The magnetization curve of the spin-(1, 3/2, ½) Heisenberg bond-alternating diamond chain

Each cell n ∈ ℤ has spins aₙ, bₙ and cₙ of lengths 1, 3/2 and ½ (ħ = 1), and

H = H₀ − h Sᶻ_total, with H₀ = Σₙ [aₙ·bₙ + aₙ·cₙ − 0.75 (bₙ·aₙ₊₁ + cₙ·aₙ₊₁) + 0.25 bₙ·cₙ].

Bound M, the ground state's Sᶻ per cell, for h ≥ 0.

Bounds on energies, M and h are rounded outwards (lower ones down, upper ones up). Widths come from the printed bounds.

Let e(h) be the ground-state energy per cell. At h = 2, the translates of

K = a₁·b₁ + a₁·c₁ − 0.75 b₁·a₂ − 0.75 c₁·a₂ + 0.25 b₁·c₁ − 2.5 aᶻ₁ + 0.5 aᶻ₂ − 2 bᶻ₁ − 2 cᶻ₁

add up to H. The lowest sectors of K begin at −5.751 for total Sᶻ = 1 (14 states), −6.0085 for 2 (9), −5.970 for 3 (4) and −5.3125 for 4 (1). So e(2) ≥ −6.009.

Below, L ≤ e comes in the same way from clusters of up to eight spins, with optimized weights. These are separate certificates, which are not printed, and L(2) = −5.909 improves on the bound from K. A matrix-product state with ⟨H₀⟩ ≤ ε and magnetization m (both rounded safely) gives e ≤ U = ε − hm, rounded up. Reversing all spins shows that M ≥ 0 for h > 0. A ground state at h is a trial state at h′, so (h′ − h)M ≤ U(h) − L(h′), and the best h′ on each side gives the last column. A cluster certificate proves M = 3 for h > 2.854.

h | ε | m | U | L | proved M
0 | −3.9275 | 0 | −3.9275 | −3.996 | within ±0.38
0.25 | −3.8983 | 0.2099 | −3.9507 | −4.025 | 0 to 0.64
0.5 | −3.7983 | 0.4758 | −4.0362 | −4.114 | 0.08 to 0.89
0.75 | −3.6354 | 0.7371 | −4.1882 | −4.268 | 0.32 to 1.12
1 | −3.4227 | 0.9806 | −4.4033 | −4.48 | 0.57 to 1.36
1.25 | −3.1616 | 1.2127 | −4.6774 | −4.748 | 0.81 to 1.57
1.5 | −2.8404 | 1.4462 | −5.0097 | −5.083 | 1.05 to 1.80
1.75 | −2.458 | 1.6815 | −5.4006 | −5.462 | 1.30 to 2.02
2 | −2.0142 | 1.9182 | −5.8506 | −5.909 | 1.55 to 2.23
2.25 | −1.5113 | 2.1546 | −6.3591 | −6.408 | 1.80 to 2.43
2.5 | −0.8574 | 2.4296 | −6.9314 | −6.965 | 2.09 to 2.69
2.75 | 0.0022 | 2.7564 | −7.5779 | −7.602 | 2.45 to 2.94
3 | 0.6875 | 3 | −8.3125 | −8.3125 | 3

The trial magnetization rises at every step of this grid until it saturates.

At h = 1.5, the rows 1 and 2 give (−4.48 + 5.0097)/0.5 ≤ M ≤ (−5.0097 + 5.909)/0.5. That interval depends on the cluster (a run of sites in the order a₁, b₁, c₁, a₂, …) as follows. The row a₁…a₂ beats the −6.009 of K on the same cluster, because K has simple weights in place of the optimal ones.

best of up to three clusters of each length, by the sum of both L | L(1) | L(2) | M(1.5) | width, as a part of saturation | time
a₁…a₂ | −4.655 | −6.008 | 0.70 to 2.00 | 43% | 0.06 s
a₁…b₂ | −4.606 | −5.977 | 0.80 to 1.94 | 38% | 0.2 s
a₁…c₂ | −4.546 | −5.949 | 0.92 to 1.88 | 32% | 0.2 s
a₁…a₃ | −4.504 | −5.914 | 1.01 to 1.81 | 27% | 0.7 s
first table (up to 8 spins) | −4.48 | −5.909 | 1.05 to 1.80 | 25% | 2 s

The rounded table can't prove an exactly flat plateau, but it limits how wide one can be. A state of magnetization M has ⟨H₀⟩ ≥ L + hM for every row of the first table. To be a ground state it must lie at or below every trial energy, which is possible only between the fields listed here for chosen values of M.

M | ⟨H₀⟩ ≥ | lowest h | highest h
0 | −3.996 | 0 | (−3.7983 + 3.996)/0.4758 ≤ 0.42
1 | −3.48 | (−3.48 + 3.7983)/(1 − 0.4758) ≥ 0.60 | (−2.8404 + 3.48)/(1.4462 − 1) ≤ 1.44
2 | −1.908 | (−1.908 + 2.458)/(2 − 1.6815) ≥ 1.72 | (−0.8574 + 1.908)/(2.4296 − 2) ≤ 2.45